The best order of 7 unequal ions in a linear harmonic trap

7 classical particles move on the x axis: 4 of kind A (charge q = 1, trap energy 0.5x²) and 3 of kind B (charge q = 3, trap energy 1.5x²). A pair at distance r adds qq′/r. Find the order in the ground state, and enclose its energy E₀.

Bounds, including the cost of other orders, are rounded outwards (lower ones down, upper ones up), and the closest rival's energy down and its slack up. Percentages come from the printed bounds.

Clusters first. Write each trap energy as kx²/2. The k total 13, so Lagrange's identity bounds the trap energy below by Σ_pairs kk′r²/26, and each pair can be minimized alone.
pair | number | energy | best r | minimum
AA | 6 | (1/26)r² + 1/r | 2.351 | 0.6379
AB | 12 | (3/26)r² + 3/r | 2.351 | 1.9138
BB | 3 | (9/26)r² + 9/r | 2.351 | 5.7414
So E₀ ≥ 44.01. The sum of a triple's three such pair energies has the minimum (certified as below) AAA 2.135 (×4), ABA 4.787 (×18), ABB 10.365 (×12), BBB 19.217 (×1). Each pair lies in 5 triples, and dividing the total by 5 gives E₀ ≥ 47.66. The 35 clusters of 4, divided by 10, give 50.71. The 21 clusters of 5, divided by 10, give 53.30.

In a fixed order each pair energy is convex in x′ − x, so it lies above its tangent at trial positions, a constant force qq′/r². The particles then decouple. With G the net force on one from the others, minimizing kx²/2 − Gx gives E ≥ E_trial − Σ (kx − G)²/(2k) for that whole order. Take AABBBAA at −3.05, −2.26, −1.25, 0, 1.25, 2.26, 3.05. For each later particle, a row gives the distance, the pair energy and the force on that particle.
A₁ | 0.79, 1.26582, 1.602 | 1.8, 1.66667, 0.926 | 3.05, 0.98361, 0.322 | 4.3, 0.69767, 0.162 | 5.31, 0.18832, 0.035 | 6.1, 0.16393, 0.027
A₂ | 1.01, 2.9703, 2.941 | 2.26, 1.32743, 0.587 | 3.51, 0.8547, 0.244 | 4.52, 0.22124, 0.049 | 5.31, 0.18832, 0.035
B₃ | 1.25, 7.2, 5.76 | 2.5, 3.6, 1.44 | 3.51, 0.8547, 0.244 | 4.3, 0.69767, 0.162
B₄ | 1.25, 7.2, 5.76 | 2.26, 1.32743, 0.587 | 3.05, 0.98361, 0.322
B₅ | 1.01, 2.9703, 2.941 | 1.8, 1.66667, 0.926
A₆ | 0.79, 1.26582, 1.602
particle | G | kx | slack
A₁ | −3.074 | −3.05 | 0.00029
A₂ | −2.254 | −2.26 | 1.8×10⁻⁵
B₃ | −3.739 | −3.75 | 2.0×10⁻⁵
B₄ | 0 | 0 | 0
B₅ | 3.739 | 3.75 | 2.0×10⁻⁵
A₆ | 2.254 | 2.26 | 1.8×10⁻⁵
A₇ | 3.074 | 3.05 | 0.00029
The rows' pair energies sum to 4.96602 + 5.56199 + 12.35237 + 9.51104 + 4.63697 + 1.26582, and the trap adds 19.09760. The minimum for AABBBAA is therefore in [57.3911, 57.3919].

trial for AABBBAA | lower | upper | gap/E₀
equal spacing 1 from −3, matched to the equilibrium | 48 | 59 | 19%
equilibrium rounded to 0.1 | 56.64 | 57.49 | 1.5%
equilibrium rounded to 0.01 | 57.39110 | 57.39183 | 0.0013%
equilibrium rounded to 0.001 | 57.391702 | 57.391716 | 2.4×10⁻⁵%
Measured from the final upper bound, the cluster bounds leave 23%, 17%, 12% and 7.1%.

The closest rival, AAABBBA, taken at −3.13, −2.36, −1.7, −0.78, 0.45, 1.74, 2.93, has the unbalanced forces 0.023, −0.045, −0.009, 0.045, −0.034, 0.046, 0.004, so it can't go below its energy less its slack, 57.623 − 0.003 = 57.62. Certifying all 19 orders (up to reflection) at their equilibria, in interval arithmetic, took 0.04 s. The table has the lowest 14 and the highest two.
rank | order | spacings | E, at least
1 | AABBBAA | 0.79, 1.01, 1.25, 1.25, 1.01, 0.79 | 57.391713
2 | AAABBBA | 0.77, 0.66, 0.92, 1.23, 1.29, 1.19 | 57.622
3 | AABBABA | 0.79, 1.01, 1.24, 0.89, 0.92, 1.18 | 57.697
4 | AABABBA | 0.79, 1.00, 0.89, 0.88, 1.28, 1.19 | 57.748
5 | ABABABA | 1.17, 0.92, 0.88, 0.88, 0.92, 1.17 | 58.013
6 | ABAABBA | 1.17, 0.89, 0.58, 0.85, 1.27, 1.18 | 58.162
7 | AAABBAB | 0.76, 0.66, 0.92, 1.22, 0.92, 0.98 | 58.201
8 | AABABAB | 0.79, 1.00, 0.88, 0.87, 0.91, 0.98 | 58.336
9 | AAABABB | 0.76, 0.66, 0.91, 0.87, 0.88, 1.35 | 58.357
10 | AAAABBB | 0.75, 0.64, 0.60, 0.87, 1.23, 1.37 | 58.369
11 | AABBAAB | 0.79, 1.01, 1.23, 0.86, 0.60, 0.95 | 58.382
12 | AABAABB | 0.78, 0.99, 0.86, 0.57, 0.85, 1.35 | 58.59
13 | ABABAAB | 1.17, 0.91, 0.88, 0.85, 0.59, 0.94 | 58.70
14 | ABAABAB | 1.17, 0.89, 0.57, 0.84, 0.90, 0.97 | 58.75
18 | BAAABAB | 0.93, 0.57, 0.56, 0.83, 0.90, 0.97 | 59.48
19 | BAAAABB | 0.92, 0.56, 0.54, 0.54, 0.83, 1.34 | 59.79
The first equilibrium's energy is at most 57.391714. So 57.391713 ≤ E₀ ≤ 57.391714, and the ground state is AABBBAA. Any inequivalent order costs at least 0.23 more, about 0.40% of E₀.